LiHe⁴⁺ at a bond length of 1 in a spheroidal cavity and in an electric field: a lower bound from the local energy, built term by term

An electron moves around two fixed nuclei on the z axis: A, of charge 3, at z = −0.5, and B, of charge 2, at z = 0.5. Its distances are a from A and b from B. An electric field of −15 is parallel to z. A hard wall confines it to a + b ≤ 4. E is the ground-state energy. In atomic units, without the constant Coulomb energy between A and B,
  H = −∇²/2 + V, with V = −3/a − 2/b − 15z.
A large variational calculation gives E ≈ −19.07989 (computed). The task is to prove a lower bound without a basis set.

Use the prolate spheroidal coordinates λ = a + b and μ = a − b, and let p = λ² − μ², so that 1 ≤ λ ≤ 4, −1 ≤ μ ≤ 1 and V = −10λ/p + 2μ/p − 15λμ/2. The lowest state is unique and has no nodes, so it is a function of λ and μ. With Δ = ∇²,
  |∇λ|² = 4(λ² − 1)/p, |∇μ|² = 4(1 − μ²)/p, ∇λ·∇μ = 0, Δλ = 8λ/p, Δμ = −8μ/p.

The local energy of φ = exp(−S) is
  W = Hφ/φ = V + ΔS/2 − |∇S|²/2.
For any state ψ of this form, integration by parts gives ⟨ψ|H − W|ψ⟩ = ∫|∇ψ − ψ∇φ/φ|²/2 ≥ 0, so E ≥ inf W (Barta's inequality). Here S must be finite inside the region. It may have cusps, but no kink across a surface, which would add a delta function to W. W is concave in the coefficients of S, so optimizing them is a convex problem with one constraint for each configuration, and only a few constraints are active. Adding a multiple of f to S changes W at the rate Δf/2 − ∇S·∇f. It can raise the best bound by at most its coefficient times the sum of these rates, weighted by the active constraints' Lagrange multipliers. Limits are for ε → 0⁺. Where W diverges, the constraint is that its leading coefficient is not negative, and the rates are those of that coefficient. The rates use the printed coefficients. Multipliers and optimized values are only computed. The multipliers add up to 1, apart from those where W diverges, and negligible ones are left out. “Proved” means that W ≥ the bound, with its denominators cleared, was verified rigorously for all configurations by Bernstein subdivision. Proved bounds are rounded down, and the gaps and their percentages come from the bounds and E as printed.

Start with S = αλ + βμ + γ ln(4 − λ), for which
  W = −2β²(1 − μ²)/p + 2(2α − 5)λ/p + 2(1 − 2β)μ/p − 15λμ/2 − 4γλ/(p(4 − λ)) − 2γ(λ² − 1)/(p(4 − λ)²) − 2(α − γ/(4 − λ))²(λ² − 1)/p.
With γ = −0.05, β = 0.5 and α = 2.5, E ≥ −41 is proved, which leaves a gap of 22 to the computed E.
At the optimum, the active constraints are:
  (1) λ = 3.78, μ = 1 (on the axis, 1.4 from B): multiplier 1
  (2) λ = 1, μ = ε − 1 (at A): εW → 2α + 2β − 2γ/3 − 6, multiplier 2.5
  (3) λ = 1 + ε, μ = 1 (at B): εW → 2α − 2β − 2γ/3 − 4, multiplier 2.3
Constraint (1) lies on μ = 1, where
  W = −15λ/2 − 4γλ/((4 − λ)(λ² − 1)) − 2γ/(4 − λ)² + 2(1 − 2β)/(λ² − 1) + 2(2α − 5)λ/(λ² − 1) − 2(α − γ/(4 − λ))².

Each new term comes from a scan of simple ones, with constants sized from the variational wave function. Every candidate in turn is added, with all the coefficients roughly optimized, and one is picked by how much of the gap it closes, with a penalty for a long Δf. The other candidates shown are sampled afterwards, favouring those that gain, but leaving out any that beat it or nearly tie. Pairs of the candidates shown are tried too, though some may be skipped. A pair is kept only if it looks clearly better than those tried that include the term picked and have no tiny coefficient. The search also tries dropping a term that it added earlier, or changing any constant in it. These tries are reported only when they are adopted.

Round 1. About 45 candidates are tried for a term δf, including these:
  f = μ⁴, Δf = 16(3μ² − 5μ⁴)/p.
  f = 1/(10 + λ + μ), Δf = −80/((10 + λ + μ)³(λ + μ)).
  f = μ³, Δf = 24(μ − 2μ³)/p.
  f = 1/(3 + λ + μ), Δf = −24/((3 + λ + μ)³(λ + μ)).
  f = ln(4 + λ), Δf = (8λ/(4 + λ) − 4(λ² − 1)/(4 + λ)²)/p.
With all the coefficients optimized again:
  f | rates at (1), (2), (3) | weighted sum | best δ | bound
  μ⁴ | −1.2, −8, −8 | −40 | −0.78 | −26.2
  1/(10 + λ + μ) | 0.047, −0.04, 0 | −0.053 | −930 | −22.9
  μ³ | −0.90, 6, −6 | 0.3 | no gain (meaning under about 1% of what is left to gain)
  1/(3 + λ + μ) | 0.17, −0.44, 0 | −0.93 | −60 | −22.4
  ln(4 + λ) | −1.3, 0.4, 0.4 | 0.62 | 47 | −26.0
Keep 1/(3 + λ + μ), so that S = αλ + βμ + γ ln(4 − λ) + δ/(3 + λ + μ).
With δ = −60, γ = −1, β = −6 and α = −2, E ≥ −22.5 is proved, which leaves a gap of 3.4.
At the optimum, the active constraints are:
  (1) λ = 3.2, μ = 1 (on the axis, 1.1 from B): multiplier 0.95
  (2) λ = 1, μ = 0.5 (between A and B, 0.25 from B): multiplier 0.03
  (3) λ = 1.27, μ = −1 (on the axis, 0.14 from A): multiplier 0.02
  (4) λ = 4 − ε, μ = 0 (at the wall, in the midplane): ε²W → −15γ²/8 − 15γ/8, multiplier 1.5
Constraint (2) lies on λ = 1, where
  W = −15μ/2 + 2(6α − 2γ − 15)/(3(1 − μ²)) + 2(1 − 2β)μ/(1 − μ²) − 4δ/((1 − μ²)(4 + μ)²) + 4δμ/((1 − μ²)(4 + μ)²) + 4δ/(4 + μ)³ − 2(β − δ/(4 + μ)²)².

Round 2. About 40 candidates are tried for a term ηf, including these:
  f = μ⁶, Δf = 24(5μ⁴ − 7μ⁶)/p.
  f = λμ⁴, Δf = 24λ(2μ² − 3μ⁴)/p.
  f = λ³, Δf = 24(2λ³ − λ)/p.
  f = μ⁴/λ², Δf = 24(2μ²/λ² − μ⁴/λ⁴ − 3μ⁴/λ²)/p.
  f = 1/(5 + λ − μ), Δf = −40/((5 + λ − μ)³(λ − μ)).
Two more from the sample are left out, because their weighted sums of rates are unreliable.
With all the coefficients optimized again:
  f | rates at (1), (2), (3), (4) | weighted sum | best η | bound
  μ⁶ | −2.6, 5.5, −39, 0 | −3.1 | −0.29 | −21.9
  λμ⁴ | −5.8, 11, −41, 0 | −6 | −0.31 | −21.6
  λ³ | 31, 16, −22, 0 | 29 | 0.060 | −20.7
  μ⁴/λ² | −0.040, 10, −4.1, 0 | 0.18 | no gain
  1/(5 + λ − μ) | 0.0071, 0.16, 0.28, 0 | 0.017 | 56 | −21.8
Keep λ³, so that S = αλ + βμ + γ ln(4 − λ) + δ/(3 + λ + μ) + ηλ³.
With η = 0.06, δ = −93, γ = −0.97, β = −6.3 and α = −4.36, E ≥ −20.83 is proved, which leaves a gap of 1.8.
At the optimum, the active constraints are:
  (1) λ = 3.25, μ = 1 (on the axis, 1.1 from B): multiplier 0.8191
  (2) λ = 1, μ = 0.78 (between A and B, 0.11 from B): multiplier 0.14
  (3) λ = 1.38, μ = −1 (on the axis, 0.19 from A): multiplier 0.04
  (4) λ = 3.97, μ = −1 (on the axis, 1.5 from A): multiplier 0.0009
Constraint (3) lies on μ = −1, where
  W = 3(8η + 5)λ/2 − 4δ/((2 + λ)²(λ² − 1)) − 4δλ/((2 + λ)²(λ² − 1)) + 4δ/(2 + λ)³ − 4γλ/((4 − λ)(λ² − 1)) − 2γ/(4 − λ)² + 2(2β − 1)/(λ² − 1) + 2(2α − 5)λ/(λ² − 1) + 12ηλ³/(λ² − 1) − 2(α + 3ηλ² − δ/(2 + λ)² − γ/(4 − λ))².

Round 3. Try other constants in the term 1/(3 + λ + μ), written as 1/(k + λ + μ):
  k = 0.5: −22.64
  k = 1: −22.09
  k = 10: −20.07
Keep k = 10, so that S = αλ + βμ + γ ln(4 − λ) + δ/(10 + λ + μ) + ηλ³.
With η = 0.12, δ = −1820, γ = −0.66, β = −15.5 and α = −13.28, E ≥ −20.11 is proved, which leaves a gap of 1.0.
At the optimum, the active constraints are:
  (1) λ = 3.25, μ = 1 (on the axis, 1.1 from B): multiplier 0.85
  (2) λ = 1, μ = 0.76 (between A and B, 0.12 from B): multiplier 0.11
  (3) λ = 3.89, μ = −1 (on the axis, 1.4 from A): multiplier 0.02
  (4) λ = 1.46, μ = −1 (on the axis, 0.23 from A): multiplier 0.02

Round 4. About 35 candidates are tried for a term ζf, including these:
  f = ln(λ), Δf = 4(1/λ² + 1)/p.
  f = μ⁴/λ².
  f = 1/λ, Δf = −8/(λ³p).
  f = 1/(1.5 + μ), Δf = (8μ/(1.5 + μ)² + 8(1 − μ²)/(1.5 + μ)³)/p.
  f = ln(λ² + μ²), Δf = 8(2 + λ² + μ²)/(λ² + μ²)².
  f = μ²/(1 + λ), Δf = (8(1 − 3μ²)/(1 + λ) − 8λμ²/(1 + λ)² + 8μ²(λ² − 1)/(1 + λ)³)/p.
With all the coefficients optimized again:
  f | rates at (1), (2), (3), (4) | weighted sum | best ζ | bound
  ln(λ) | −0.22, 9.5, −9.2, −9.4 | 0.49 | 1.9 | −19.79
  μ⁴/λ² | −0.045, 11, 1.2, 4.0 | 1.3 | 0.21 | −19.84
  1/λ | 0.13, −9.5, 2.4, 7.1 | −0.74 | −1.4 | −19.81
  1/(1.5 + μ) | 0.067, −0.077, −1.1, −14 | −0.25 | −1.5 | −20.03
  ln(λ² + μ²) | −0.42, 15, −17, −14 | 0.67 | 0.94 | −19.66
  μ²/(1 + λ) | −0.14, 2.3, 1.4, −0.56 | 0.15 | 0.79 | −19.97
Keep ln(λ² + μ²), so that S = αλ + βμ + γ ln(4 − λ) + δ/(10 + λ + μ) + ηλ³ + ζ ln(λ² + μ²).
With ζ = 1, η = 0.118, δ = −1460, γ = −0.77, β = −13.8 and α = −12.04, E ≥ −19.68 is proved, which leaves a gap of 0.60.
At the optimum, the active constraints are:
  (1) λ = 3.41, μ = 1 (on the axis, 1.2 from B): multiplier 0.511
  (2) λ = 2.55, μ = 0.89 (0.83 from B): multiplier 0.45
  (3) λ = 1, μ = 0.82 (between A and B, 0.090 from B): multiplier 0.02
  (4) λ = 1.22, μ = −1 (on the axis, 0.11 from A): multiplier 0.01
  (5) λ = 3.91, μ = −1 (on the axis, 1.5 from A): multiplier 0.009

Round 5. About 25 candidates are tried for a term κf, including these:
  f = μ², Δf = 8(1 − 3μ²)/p.
  f = λμ³, Δf = 8λ(3μ − 5μ³)/p.
  f = μ³/λ, Δf = 8(3μ/λ − μ³/λ³ − 6μ³/λ)/p.
  f = λμ⁴.
  f = 1/(1.5 + μ).
  f = ln(1.03 − μ), Δf = (8μ/(1.03 − μ) − 4(1 − μ²)/(1.03 − μ)²)/p.
  f = μ³.
The rates are left out, because not all their weighted sums are reliable.
With all the coefficients optimized again:
  f | best κ | bound
  μ² | −0.64 | −19.60
  λμ³ | no gain
  μ³/λ | 0.18 | −19.62
  λμ⁴ | −0.045 | −19.61
  1/(1.5 + μ) | −2.4 | −19.54
  ln(1.03 − μ) | 0.0031 | −19.65
  μ³ | 0.11 | −19.63
Some of their pairs, including the one that looked best, as κf + νg:
  f | g | best κ, ν | bound
  μ³/λ | ln(1.03 − μ) | 0.18, 0.0035 | −19.61
  1/(1.5 + μ) | ln(1.03 − μ) | −2.3, 0.0048 | −19.53
  λμ⁴ | μ³ | −0.11, 0.39 | −19.48
  λμ⁴ | ln(1.03 − μ) | −0.081, −0.013 | −19.58
Keep λμ⁴ and μ³, so that S = αλ + βμ + γ ln(4 − λ) + δ/(10 + λ + μ) + ηλ³ + ζ ln(λ² + μ²) + κλμ⁴ + νμ³.
With ν = 0.4, κ = −0.11, ζ = 1, η = 0.102, δ = −1170, γ = −0.87, β = −12.39 and α = −10.074, E ≥ −19.5 is proved, which leaves a gap of 0.42.
The search went further, but those steps are left out, as each gained little or was not proved.

In all, S = −10.074λ − 12.39μ − 0.87 ln(4 − λ) − 1170/(10 + λ + μ) + 0.102λ³ + ln(λ² + μ²) − 0.11λμ⁴ + 0.4μ³
gives E ≥ −19.5. The gap is 1.9% of the first one. Optimized, all the terms give −19.48, and leaving out one that was added earlier would give:
  without 1/(10 + λ + μ): −22.8
  without λ³: −21.5
  without ln(λ² + μ²): −19.59
  without λμ⁴: −19.63